Anticommuting sets for eight Majorana fermions with ten couplings

The γᵢ are Hermitian, with γᵢγⱼ + γⱼγᵢ = 2δᵢⱼ, and act on 16 states, of both fermion parities. A string is a Hermitian product such as iγ₁γ₂, and squares to 1. Enclose the lowest eigenvalue E₀ of
  (a) H = 2iγ₃γ₅ − 3iγ₄γ₅ − 3iγ₅γ₇ + 3γ₁γ₂γ₃γ₅ − 3γ₁γ₂γ₃γ₈ + 3γ₁γ₃γ₄γ₈ + 3γ₁γ₅γ₇γ₈ + 2γ₂γ₄γ₅γ₇ − 2γ₃γ₄γ₆γ₇ + 2γ₃γ₄γ₇γ₈
  (b) H = 2iγ₃γ₅ + 2iγ₄γ₅ − iγ₅γ₇ − γ₁γ₂γ₃γ₅ − 2γ₁γ₂γ₃γ₈ + 2γ₁γ₃γ₄γ₈ − 2γ₁γ₅γ₇γ₈ − 2γ₂γ₄γ₅γ₇ + γ₃γ₄γ₆γ₇ − 2γ₃γ₄γ₇γ₈

Bounds are rounded outwards (lower ones down, upper ones up). Percentages come from the rounded numbers as printed.

(a) Giving each term its own lowest eigenvalue, E₀ ≥ −26. These terms anticommute:
  iγ₃γ₅ with iγ₄γ₅, iγ₅γ₇, γ₁γ₂γ₃γ₈, γ₁γ₃γ₄γ₈, γ₁γ₅γ₇γ₈, γ₂γ₄γ₅γ₇, γ₃γ₄γ₆γ₇, γ₃γ₄γ₇γ₈
  iγ₄γ₅ with iγ₅γ₇, γ₁γ₂γ₃γ₅, γ₁γ₃γ₄γ₈, γ₁γ₅γ₇γ₈, γ₃γ₄γ₆γ₇, γ₃γ₄γ₇γ₈
  iγ₅γ₇ with γ₁γ₂γ₃γ₅, γ₃γ₄γ₆γ₇, γ₃γ₄γ₇γ₈
  γ₁γ₂γ₃γ₅ with γ₁γ₂γ₃γ₈, γ₃γ₄γ₆γ₇, γ₃γ₄γ₇γ₈
  γ₁γ₂γ₃γ₈ with γ₁γ₃γ₄γ₈, γ₂γ₄γ₅γ₇, γ₃γ₄γ₆γ₇
  γ₁γ₃γ₄γ₈ with γ₂γ₄γ₅γ₇, γ₃γ₄γ₇γ₈
  γ₁γ₅γ₇γ₈ with γ₃γ₄γ₆γ₇
  γ₃γ₄γ₆γ₇ with γ₃γ₄γ₇γ₈
A sum Σ aP of mutually anticommuting strings squares to Σ a², so it is at least −√(Σ a²). Splitting the terms into such groups,
  2iγ₃γ₅ + 2γ₂γ₄γ₅γ₇ − 3γ₁γ₂γ₃γ₈ + 3γ₁γ₃γ₄γ₈ ≥ −√(4 + 4 + 9 + 9) = −√26
  3γ₁γ₂γ₃γ₅ − 3iγ₄γ₅ − 3iγ₅γ₇ − 2γ₃γ₄γ₆γ₇ + 2γ₃γ₄γ₇γ₈ ≥ −√(9 + 9 + 9 + 4 + 4) = −√35
  3γ₁γ₅γ₇γ₈ ≥ −3
and E₀ ≥ −3 − √26 − √35 ≥ −14.0151.

Putting a = ⟨P⟩ gives Σ⟨P⟩² ≤ 1 on any such set. These inequalities can be added with weights, even where the sets overlap. The weighted sets
  3 × {iγ₃γ₅, γ₁γ₂γ₃γ₈, γ₁γ₃γ₄γ₈, γ₂γ₄γ₅γ₇}
  3 × {iγ₄γ₅, iγ₅γ₇, γ₁γ₂γ₃γ₅, γ₃γ₄γ₆γ₇, γ₃γ₄γ₇γ₈}
  2 × {iγ₃γ₅, iγ₄γ₅, γ₁γ₅γ₇γ₈, γ₃γ₄γ₆γ₇}
add up to 5⟨iγ₃γ₅⟩² + 5⟨iγ₄γ₅⟩² + 3⟨iγ₅γ₇⟩² + 3⟨γ₁γ₂γ₃γ₅⟩² + 3⟨γ₁γ₂γ₃γ₈⟩² + 3⟨γ₁γ₃γ₄γ₈⟩² + 2⟨γ₁γ₅γ₇γ₈⟩² + 3⟨γ₂γ₄γ₅γ₇⟩² + 5⟨γ₃γ₄γ₆γ₇⟩² + 3⟨γ₃γ₄γ₇γ₈⟩² ≤ 8. By Cauchy–Schwarz, with each squared coupling divided by its coefficient in that sum,
  ⟨H⟩² ≤ 8·(4/5 + 9/5 + 9/3 + 9/3 + 9/3 + 9/3 + 9/2 + 4/3 + 4/5 + 4/3) = 2708/15,
so E₀ ≥ −13.4363.

For an upper bound, start from the uniform mixture with iγ₂γ₃ = −1, iγ₅γ₇ = iγ₁γ₈ = 1. With c = cos θ and s = sin θ, U = exp(iθG/2) has U†PU = cP + i·sPG if P anticommutes with G. Apply U in turn for
  G = iγ₂γ₄, c₁ = 21/29, s₁ = 20/29
  G = γ₁γ₂γ₃γ₇, c₂ = 15/17, s₂ = −8/17
  G = γ₃γ₄γ₅γ₈, c₃ = 15/17, s₃ = 8/17
  G = γ₁γ₄γ₇γ₈, c₄ = 24/25, s₄ = −7/25
Only products of the fixed strings have nonzero means in the starting state, so ⟨iγ₃γ₅⟩ = ⟨γ₂γ₄γ₅γ₇⟩ = ⟨γ₃γ₄γ₆γ₇⟩ = 0, ⟨iγ₄γ₅⟩ = −s₄ = 7/25, ⟨iγ₅γ₇⟩ = c₂c₃c₄ = 216/289, ⟨γ₁γ₂γ₃γ₅⟩ = s₂c₄ = −192/425, ⟨γ₁γ₂γ₃γ₈⟩ = c₁c₂ = 315/493, ⟨γ₁γ₃γ₄γ₈⟩ = −s₁c₃c₄ + c₁s₂s₃c₄ = −154656/209525, ⟨γ₁γ₅γ₇γ₈⟩ = −c₄ = −24/25, ⟨γ₃γ₄γ₇γ₈⟩ = −c₂s₃c₄ = −576/1445. This gives ⟨H⟩ = −3·(7/25) − 3·(216/289) + 3·(−192/425) − 3·(315/493) + 3·(−154656/209525) + 3·(−24/25) + 2·(−576/1445) ≤ −12.2459.

Hence −13.4363 ≤ E₀ ≤ −12.2459, a gap of 9.7% of the trial energy's depth below the spectrum's mean (at 0). Numerically (uncertified) E₀ ≈ −13.3066, so the upper bound has 89% of the slack. In the numerical ground state the sets have Σ⟨P⟩² ≈ 0.99, 0.98, 0.99. Equality in the bound would need, among other things, ⟨γ₁γ₂γ₃γ₅⟩ ≈ −0.60, ⟨iγ₃γ₅⟩ ≈ −0.24 and ⟨iγ₄γ₅⟩ ≈ 0.36, where that state has −0.55, −0.18 and 0.32.

(b) Term by term, E₀ ≥ −17. Grouping the terms,
  2iγ₃γ₅ − 2γ₂γ₄γ₅γ₇ − 2γ₁γ₂γ₃γ₈ + 2γ₁γ₃γ₄γ₈ ≥ −√(4 + 4 + 4 + 4) = −4
  −γ₁γ₂γ₃γ₅ + 2iγ₄γ₅ − iγ₅γ₇ + γ₃γ₄γ₆γ₇ − 2γ₃γ₄γ₇γ₈ ≥ −√(1 + 4 + 1 + 1 + 4) = −√11
  −2γ₁γ₅γ₇γ₈ ≥ −2
and E₀ ≥ −6 − √11 ≥ −9.3167.

The weighted sets
  6 × {iγ₃γ₅, γ₁γ₂γ₃γ₈, γ₁γ₃γ₄γ₈, γ₂γ₄γ₅γ₇}
  1 × {iγ₃γ₅, iγ₄γ₅, γ₁γ₃γ₄γ₈, γ₃γ₄γ₇γ₈}
  4 × {iγ₄γ₅, iγ₅γ₇, γ₁γ₂γ₃γ₅, γ₃γ₄γ₆γ₇, γ₃γ₄γ₇γ₈}
  4 × {iγ₃γ₅, iγ₄γ₅, γ₁γ₅γ₇γ₈, γ₃γ₄γ₆γ₇}
add up to 11⟨iγ₃γ₅⟩² + 9⟨iγ₄γ₅⟩² + 4⟨iγ₅γ₇⟩² + 4⟨γ₁γ₂γ₃γ₅⟩² + 6⟨γ₁γ₂γ₃γ₈⟩² + 7⟨γ₁γ₃γ₄γ₈⟩² + 4⟨γ₁γ₅γ₇γ₈⟩² + 6⟨γ₂γ₄γ₅γ₇⟩² + 8⟨γ₃γ₄γ₆γ₇⟩² + 5⟨γ₃γ₄γ₇γ₈⟩² ≤ 15. By Cauchy–Schwarz,
  ⟨H⟩² ≤ 15·(4/11 + 4/9 + 1/4 + 1/4 + 4/6 + 4/7 + 4/4 + 4/6 + 1/8 + 4/5) = 142421/1848,
so E₀ ≥ −8.7789.

For an upper bound, start from the uniform mixture with γ₂γ₄γ₅γ₇ = γ₃γ₄γ₇γ₈ = γ₁γ₅γ₇γ₈ = 1. Apply U in turn for
  G = iγ₁γ₃γ₄γ₅γ₇γ₈, c₁ = 21/29, s₁ = 20/29
  G = γ₂γ₃γ₄γ₇, c₂ = 15/17, s₂ = 8/17
  G = γ₃γ₄γ₅γ₈, c₃ = 15/17, s₃ = 8/17
  G = iγ₁γ₂γ₃γ₅γ₇γ₈, c₄ = 12/13, s₄ = 5/13
Then ⟨iγ₃γ₅⟩ = −c₁s₂ = −168/493, ⟨iγ₄γ₅⟩ = −s₁s₂c₄ = −1920/6409, ⟨iγ₅γ₇⟩ = c₂s₃ = 120/289, ⟨γ₁γ₂γ₃γ₅⟩ = ⟨γ₃γ₄γ₆γ₇⟩ = 0, ⟨γ₁γ₂γ₃γ₈⟩ = s₁ = 20/29, ⟨γ₁γ₃γ₄γ₈⟩ = −c₁c₂s₄ = −1575/6409, ⟨γ₁γ₅γ₇γ₈⟩ = c₂ = 15/17, ⟨γ₂γ₄γ₅γ₇⟩ = c₁c₂c₄ = 3780/6409, ⟨γ₃γ₄γ₇γ₈⟩ = c₂c₃c₄ = 2700/3757. This gives ⟨H⟩ = 2·(−168/493) + 2·(−1920/6409) − 120/289 − 2·(20/29) + 2·(−1575/6409) − 2·(15/17) − 2·(3780/6409) − 2·(2700/3757) ≤ −7.9483.

Hence −8.7789 ≤ E₀ ≤ −7.9483, a gap of 10% of the trial energy's depth below the spectrum's mean (at 0). Numerically E₀ ≈ −8.3131, so the lower bound has 56% of the slack. In the ground state the sets have Σ⟨P⟩² ≈ 0.96, 0.72, 0.85, 0.99. Equality in the bound would need, among other things, ⟨γ₁γ₃γ₄γ₈⟩ ≈ −0.49, ⟨γ₁γ₂γ₃γ₅⟩ ≈ 0.43 and ⟨γ₃γ₄γ₇γ₈⟩ ≈ 0.68, where that state has −0.35, 0.24 and 0.60.